A metal ion with 11 nuclei, in a field

An electron spin 1/2 has H = 400 Sᶻ + Σ A S·I (model values, MHz) with 1 × ⁵¹V (I = 7/2, A = 20), 6 × ¹⁹F (I = 1/2, A = 10), 2 × ¹⁹F (I = 1/2, A = 1) and 2 × ³¹P (I = 1/2, A = −6). Bound the lowest energy E at M = Sᶻ + Σ Iᶻ = −6, 0 and 5.

Bounds are rounded outwards (lower ones down, upper ones up), and the pieces' minima and the coefficients in Hψ/ψ are rounded down. Gains and percentages come from the printed bounds.

A star of bonds has no sign problem, so by Perron–Frobenius each group's total spin K is maximal in the lowest state, K = (7/2, 3, 1, 1). Give each a piece A S·K + βSᶻ − μm, with m = Sᶻ + Kᶻ. These sum to H − μM if Σβ = 400 + 3μ, and then E ≥ μM + the sum of their minima. Their lower Breit–Rabi levels are −A/4 − μm − ½√(A²(K+½)² + 2Aβm + β²), or AK/2 ± β/2 − μm in the stretched states m = ±(K+½). With μ = 0, β = (266, 126, 8, 0) gives E ≥ −170.134 − 78.987 − 4.559 − 3.000 = −256.68 at every M.

Barta's bound is E ≥ min Hψ/ψ for any ψ > 0, with the off-diagonal elements made negative. View a group as 2K qubits with n up, and take ψ = Π zⁿ. To the diagonal energy, flip-flops add −Σ|A|z(2K − n)/2 with the electron up, and −Σ|A|n/(2z) with it down.

M = −6. The basis state Sᶻ = −1/2, Kᶻ = (−1/2, −3, −1, −1) gives E ≤ −(400 − 20×1/2 − 10×3 − 1×1 + 6×1)/2 = −182.5. With μ = −10.66 the minima are:
  A = 20, β = 347.1, at m = −1: −5 − 10.66 − ½√(80² − 13884 + 347.1²) ≥ −183.734
  A = 10, β = 45.82, at m = −5/2: −2.5 − 26.65 − ½√(35² − 2291 + 45.82²) ≥ −45.224
  A = 1, β = −9.6, at m = −3/2 (stretched): 0.5 + 4.8 − 15.99 ≥ −10.690
  A = −6, β = −15.3, at m = −3/2 (stretched): −3 + 7.65 − 15.99 ≥ −11.340
So E ≥ −183.734 − 45.224 − 10.690 − 11.340 + 63.96 = −187.028. With z = (4.5, 0.69, 0.043, 1), Hψ/ψ is at least:
  electron up, Σn = 2: −189.243 + 55n₁ + 8.45n₂ + 0.521n₃, least at (0, 0, 0, 2): −189.243
  electron down, Σn = 3: −152.5 − 12.223n₁ − 12.247n₂ − 12.128n₃, least at (0, 3, 0, 0): −189.241
So E ≥ −189.243 by Barta. Diagonalizing 28 states certifies [−187.0079, −187.0078], with ⟨Kᶻ⟩ ≈ (−0.57, −2.94, −1.00, −1.00).

M = 0. The basis state Sᶻ = −1/2, Kᶻ = (7/2, −1, −1, −1) gives E ≤ −(400 + 20×7/2 − 10×1 − 1×1 + 6×1)/2 = −232.5. With μ = −5.2 the minima are:
  A = 20, β = 217, at m = 3: −5 + 15.6 − ½√(80² + 26040 + 217²) ≥ −130.405
  A = 10, β = 180.4, at m = −3/2: −2.5 − 7.8 − ½√(35² − 5412 + 180.4²) ≥ −94.498
  A = 1, β = −4, at m = −3/2 (stretched): 0.5 + 2 − 7.8 ≥ −5.300
  A = −6, β = −9, at m = −3/2 (stretched): −3 + 4.5 − 7.8 ≥ −6.300
So E ≥ −130.405 − 94.498 − 5.300 − 6.300 = −236.503. With z = (5.2, 5.2, 1, 1), Hψ/ψ is at least:
  electron up, Σn = 8: −374.5 + 62n₁ + 31n₂ + n₃, least at (0, 4, 2, 2): −248.5
  electron down, Σn = 9: −152.5 − 11.924n₁ − 5.962n₂ − n₃, least at (7, 2, 0, 0): −247.892
So E ≥ −248.5 by Barta. Diagonalizing 116 states certifies [−234.8458, −234.8457], with ⟨Kᶻ⟩ ≈ (3.43, −0.93, −1.00, −1.00).

M = 5. The basis state Sᶻ = −1/2, Kᶻ = (7/2, 3, 0, −1) gives E ≤ −(400 + 20×7/2 + 10×3 + 6×1)/2 = −253. With μ = −0.5 the minima are:
  A = 20, β = 265, at m = 3: −5 + 1.5 − ½√(80² + 31800 + 265²) ≥ −168.140
  A = 10, β = 126, at m = 5/2: −2.5 + 1.25 − ½√(35² + 6300 + 126²) ≥ −77.737
  A = 1, β = 8.5, at m = −1/2: −0.25 − 0.25 − ½√(1.5² − 8.5 + 8.5²) ≥ −4.563
  A = −6, β = −1, at m = −3/2 (stretched): −3 + 0.5 − 0.75 ≥ −3.250
So E ≥ −168.140 − 77.737 − 4.563 − 3.250 − 2.5 = −256.19. With z = (11.69, 24.39, 252.9, 1), Hψ/ψ is at least:
  electron up, Σn = 13: −1656.4 + 126.9n₁ + 126.95n₂ + 126.95n₃, least at (7, 4, 0, 2): −260.3
  electron down, Σn = 14: −152.5 − 10.856n₁ − 5.206n₂ − 0.502n₃, least at (7, 6, 1, 0): −260.23
So E ≥ −260.3 by Barta. Diagonalizing 45 states certifies [−254.71211, −254.71210], with ⟨Kᶻ⟩ ≈ (3.50, 3.00, 0.00, −1.00).

Each bound's distance from the upper end of E's enclosure, relative to that end's gain below the basis state. The last two bounds optimize a log ψ that is quadratic in the n's:
M | gain | pieces | Barta | quadratic, lower | quadratic, upper
−6 | 4.5078 | 0.45% | 50% | −187.0080 (<0.01%) | −187.0078 (<0.01%)
0 | 2.3457 | 71% | 582% | −235.64 (34%) | −234.8377 (0.34%)
5 | 1.7121 | 86% | 326% | −254.7190 (0.40%) | −254.71210 (<0.01%)